Densest packings on the sodalite net that avoid given separations

The infinite sodalite net has sites (2,1,0), (1,2,0), (2,0,1), (0,2,1), (1,0,2), (0,1,2), repeated with periods (2,2,2), (2,−2,2) and (−2,2,2), with metric R² = x² + y² + z². Each site has an occupation n = 0 or 1. Pairs fall into symmetry classes, and no two particles may form a pair of an excluded class.

class | R² | example | pairs per site
1 | 2 | (2,1,0) to (1,2,0) | 2
2 | 4 | (2,−1,0) to (2,1,0) | 1
3 | 6 | (1,2,0) to (2,0,1) | 4
4 | 8 | (2,1,0) to (0,1,2) | 2

Bound the greatest density θ of this hard-core gas, over all configurations, when the excluded classes are {1}, {1, 2}, {1, 2, 3} or {1, 2, 3, 4}.

An inequality that holds in every state of a small cluster can be averaged over all the cluster's symmetry images. That makes it a linear constraint on θ = ⟨n⟩ in any configuration, periodic or not. Below, a, b, c, … are the values on a cluster's sites, in order, and brackets give the classes of their pairs.

Excluding {1}.
On the pair a (2,1,0), b (1,2,0) [excluded], ⟨(1−a)(1−b)⟩ = 1 − 2θ ≥ 0. Hence θ ≤ 1/2.
With particles only at (1,2,0), (3,2,0), (2,0,1), (0,1,2), (0,3,2), (2,0,3), with periods (4,0,0), (0,4,0), (0,0,4) (12-site cell, space group Pm-3n), θ = 1/2 is attained.

Excluding {1, 2}.
On the right triangle a (2,−1,0), b (2,1,0), c (2,0,1) [all pairs excluded], only one particle fits, so 1 − 3θ ≥ 0. Hence θ ≤ 1/3.
On the square a (2,0,−1), b (2,−1,0), c (2,1,0), d (2,0,1) [all pairs excluded], only one particle fits, so 1 − 4θ ≥ 0. Hence θ ≤ 1/4.
With particles only at (3,2,0), (0,1,2), (2,0,3), with periods (4,0,0), (0,4,0), (0,0,4) (12-site cell, space group R32), θ = 1/4 is attained.

Excluding {1, 2, 3}.
On a cluster of 24 sites, optimized weights (not listed), checked on all 2,853 allowed states, give 5 − 26θ ≥ 0. Hence θ ≤ 5/26.
With particles only at (0,−1,−2), (0,3,−2), (3,−2,0), (−2,1,0), (2,1,0), (2,7,0), (0,−2,1), (2,4,1), (0,1,2), (−1,4,2), (0,7,2), (2,1,4), (0,1,6), with periods (4,0,−4), (2,6,6), (2,−6,6) (72-site cell, space group I222), θ = 13/72, which is 11/936 short.

Excluding {1, 2, 3, 4}.
On the regular hexagon a (2,1,0), b (1,2,0), c (2,0,1), d (0,2,1), e (1,0,2), f (0,1,2) [all pairs excluded], only one particle fits, so 1 − 6θ ≥ 0. Hence θ ≤ 1/6.
With particles only at (2,1,0), with periods (2,2,2), (2,−2,2), (−2,2,2) (6-site cell, space group I-4m2), θ = 1/6 is attained.

excluded classes | sites in the largest cluster that the bound uses | upper bound | packing's density | gap relative to that density
{1} | 2 | 1/2 | 1/2 | 0
{1, 2} | 4 | 1/4 | 1/4 | 0
{1, 2, 3} | 24 | 5/26 | 13/72 | 6.5%
{1, 2, 3, 4} | 6 | 1/6 | 1/6 | 0